Weighted cluster bounds for the t–J model on the triangular lattice at n = 5/8

Spin-½ electrons move on an infinite two-dimensional lattice, and the operators c are projected so that no site is doubly occupied. The bond vectors, in the lattice basis, are (1,0), (0,1), (1,1). Each site has six bonds.

  H = Σ_bonds [−t T_ij + J(S_i·S_j − (1/4) n_i n_j)],

with T_ij = Σ_σ (c†_iσ c_jσ + h.c.), n_i = n_i↑ + n_i↓ and S_i the spin at i. Here t = 1 and J = 0.5. There are n = 5/8 electrons per site, and e is the ground-state energy per site. How well do clusters of 2 to 10 sites bound e from below?

Bounds are rounded outwards (lower ones down, upper ones up), and a tiny safety margin can shift even round values. Unless stated otherwise, gaps and percentages come from the printed numbers.

Single bonds. First write H as a sum of two-site operators h.
  3 per cell: h = −T_12 + 0.5 S_1·S_2 − 0.125 n_1 n_2. With N = 0 to 2 electrons the lowest levels are 0, −1 and −0.5.
A bond holds N = 5/4 on average, and the cheapest mixture has N = 1 and 2, with weights 3/4 and 1/4, so e ≥ 3 × [3/4 × (−1) + 1/4 × (−0.5)] = −2.6250.

Upper bounds come from trial states. Uncorrelated sites, filled at random, have energy −75/512. A Fermi sea with one fixed spin direction on each site (a net spin of 0.31 per site) gives e ≤ −0.8346. Separate strips holding 5/6 of the bonds, in matrix-product states of bond dimension 120, give e ≤ −1.2112. A gap is the distance from a lower bound to −1.2112, relative to the energy −75/512 + 1.2112 ≈ 1.0647 gained over the uncorrelated sites.

Anderson's clusters. Averaging a ground state over the lattice's symmetries keeps its energy and gives equivalent terms equal means. So if a cluster operator h has the same total coefficient, for each type of term, as one cell of H − μ Σ n_i, then e − 0.625μ = ⟨h⟩, which is at least the lowest level λ of h over all sectors of particle number and Sᶻ. Each bound has its own best μ, and a cluster's means refer to a mixture of the lowest states of h with the right density. The table gives the lower bound on e when each total is shared equally, and when the shares are optimized. Sites are named by position, so 10 is the site at (1,0).
row | sites | shape | bonds | largest sector | equal weights | optimized | gap | seconds
(a) | 00 01 11 | triangle | 3 | 6 | −2.4376 | −2.4376 | 115% | <0.1
(b) | 00 01 10 11 | two triangles | 5 | 12 | −2.0495 | −1.9847 | 73% | <0.1
(c) | 00 01 02 11 12 | three triangles | 7 | 30 | −1.9165 | −1.7910 | 54% | 0.1
(d) | 00 01 02 11 12 22 | four triangles | 9 | 90 | −1.7623 | −1.7137 | 47% | 0.1
(e) | 00 01 10 11 12 21 | four triangles | 9 | 90 | −1.8116 | −1.6881 | 45% | 0.3
(f) | 00 01 10 11 12 21 22 | six triangles | 12 | 210 | −1.6704 | −1.5698 | 34% | 0.3
(g) | 00 01 02 10 11 12 21 22 | seven triangles | 14 | 560 | −1.7215 | −1.5664 | 33% | 2
(h) | 00 01 02 10 11 12 21 22 23 | eight triangles | 16 | 1680 | −1.6957 | −1.5602 | 33% | 7
(i) | 00 01 02 10 11 12 13 21 22 23 | ten triangles | 19 | 4200 | −1.6541 | −1.5446 | 31% | 5
With equal weights (g) and (h) each lose to some smaller cluster. Optimized, (f) with 7 sites beats every equal-weight row.

Number the sites as listed, from 1. Row (b) has bonds 12 13 14 24 34. Its optimized weights, at μ = 2.24, round to
  h = −3.02(T_12 + T_13 + T_24 + T_34)/4 + 0.02 T_14 + 1.53(S_1·S_2 + S_1·S_3 + S_2·S_4 + S_3·S_4)/4 − 0.03 S_1·S_4 − 1.405(n_1 n_2 + n_1 n_3 + n_2 n_4 + n_3 n_4)/4 + 1.03 n_1 n_4 − 1.88(n_1 + n_4)/2 − 0.36(n_2 + n_3)/2.
With 0, 1, 2, … electrons the lowest levels are about 0.00, −2.10, −3.384, −3.386, −3.388. The proved minimum gives e ≥ −3.3876 + 2.24 × 0.625 = −1.9876. A separate certificate, not shown, has less rounded coefficients, and its own minimum over all particle numbers gives −1.9847.

Row (d) has bonds 12 14 23 24 25 35 45 46 56. Its optimized weights, at μ = 0.77, round to
  h = −1.69(T_12 + T_14 + T_23 + T_35 + T_46 + T_56)/6 − 1.31(T_24 + T_25 + T_45)/3 + 1.54(S_1·S_2 + S_1·S_4 + S_2·S_3 + S_3·S_5 + S_4·S_6 + S_5·S_6)/6 − 0.04(S_2·S_4 + S_2·S_5 + S_4·S_5)/3 − 0.485(n_1 n_2 + n_1 n_4 + n_2 n_3 + n_3 n_5 + n_4 n_6 + n_5 n_6)/6 + 0.11(n_2 n_4 + n_2 n_5 + n_4 n_5)/3 + 0.35(n_1 + n_3 + n_6)/3 − 1.12(n_2 + n_4 + n_5)/3.
The levels are about 0.00, −1.45, −2.189, −2.195, −2.196, −2.08, −1.87. The proved minimum gives e ≥ −2.1956 + 0.77 × 0.625 ≥ −1.7144. A separate certificate with less rounded coefficients gives −1.7137.

Row (e) has bonds 12 13 14 24 25 34 36 45 46. Its optimized weights, at μ = 0.77, round to
  h = −0.27(T_12 + T_13)/2 − 0.52 T_14 − 1.07(T_24 + T_34)/2 − 0.13(T_25 + T_36)/2 − 1.01(T_45 + T_46)/2 + 0.08(S_1·S_2 + S_1·S_3)/2 + 0.16 S_1·S_4 + 0.52(S_2·S_4 + S_3·S_4)/2 − 0.01(S_2·S_5 + S_3·S_6)/2 + 0.75(S_4·S_5 + S_4·S_6)/2 + 0.01(n_1 n_2 + n_1 n_3)/2 − 0.02 n_1 n_4 − 0.115(n_2 n_4 + n_3 n_4)/2 − 0.08(n_2 n_5 + n_3 n_6)/2 − 0.17(n_4 n_5 + n_4 n_6)/2 − 0.23 n_1 − 0.22(n_2 + n_3)/2 − 0.35 n_4 + 0.03(n_5 + n_6)/2.
The levels are about 0.00, −1.47, −2.154, −2.170, −2.170, −2.11, −1.64. The proved minimum gives e ≥ −2.1699 + 0.77 × 0.625 ≥ −1.6887. A separate certificate with less rounded coefficients gives −1.6881.

Row (f) has bonds 12 13 14 24 25 34 36 45 46 47 57 67. In its certificate, at μ = 0.78, h is the sum over rows of the coefficient times the average of the operators.
operators | equal share | mean at equal shares (uncertified) | optimized coefficient, rounded
T_ij, total −3:
  T_12, T_13, T_25, T_36, T_57, T_67 | 1/2 | 0.52 | −0.12
  T_14, T_24, T_34, T_45, T_46, T_47 | 1/2 | 0.42 | −2.88
S_i·S_j, total 1.5:
  S_1·S_2, S_1·S_3, S_2·S_5, S_3·S_6, S_5·S_7, S_6·S_7 | 1/2 | −0.09 | −0.11
  S_1·S_4, S_2·S_4, S_3·S_4, S_4·S_5, S_4·S_6, S_4·S_7 | 1/2 | −0.09 | 1.61
n_i n_j, total −0.375:
  n_1 n_2, n_1 n_3, n_2 n_5, n_3 n_6, n_5 n_7, n_6 n_7 | 1/2 | 0.35 | 0.105
  n_1 n_4, n_2 n_4, n_3 n_4, n_4 n_5, n_4 n_6, n_4 n_7 | 1/2 | 0.32 | −0.48
n_i, total −0.78:
  n_1, n_2, n_3, n_5, n_6, n_7 | 6/7 | 0.63 | −0.53
  n_4 | 1/7 | 0.57 | −0.25
The levels are about 0.00, −1.37, −1.98, −2.027, −2.058, −2.057, −2.057, −1.72. The proved minimum gives e ≥ −2.0576 + 0.78 × 0.625 = −1.5701. A separate certificate with less rounded coefficients gives −1.5698. Equal weights let ⟨T_12⟩ exceed ⟨T_14⟩ by 0.10, and the optimum brings both to about 0.44.

Reweighting (f) gains 0.1006, or 22% of its gap at equal weights. By the unrounded bounds of separate runs, reweighting only T_ij gives 31% of that gain, only n_i gives 4%, only n_i n_j gives 1% and only S_i·S_j gives under 1%. Reweighting all but T_ij gives 17%, all but n_i gives 99%, all but n_i n_j gives 97% and all but S_i·S_j gives 52%.

The gap 0.3586 of (f) splits among the terms of H by the difference of their uncertified means:
term | coefficient per site | mean in the bound | in the best trial state | part of the gap
T_ij | −3 | 0.4384 | 0.3227 | 0.3471
S_i·S_j | 1.5 | −0.0816 | −0.0708 | 0.0162
n_i n_j | −0.375 | 0.3527 | 0.3653 | −0.0047

Result: −1.5446 ≤ e ≤ −1.2112, a gap of 31%. The lower bound comes from row (i), by a separate certificate that is not shown. The best mean-field energy found, −0.8346, is too high by 0.3766 to 0.7100.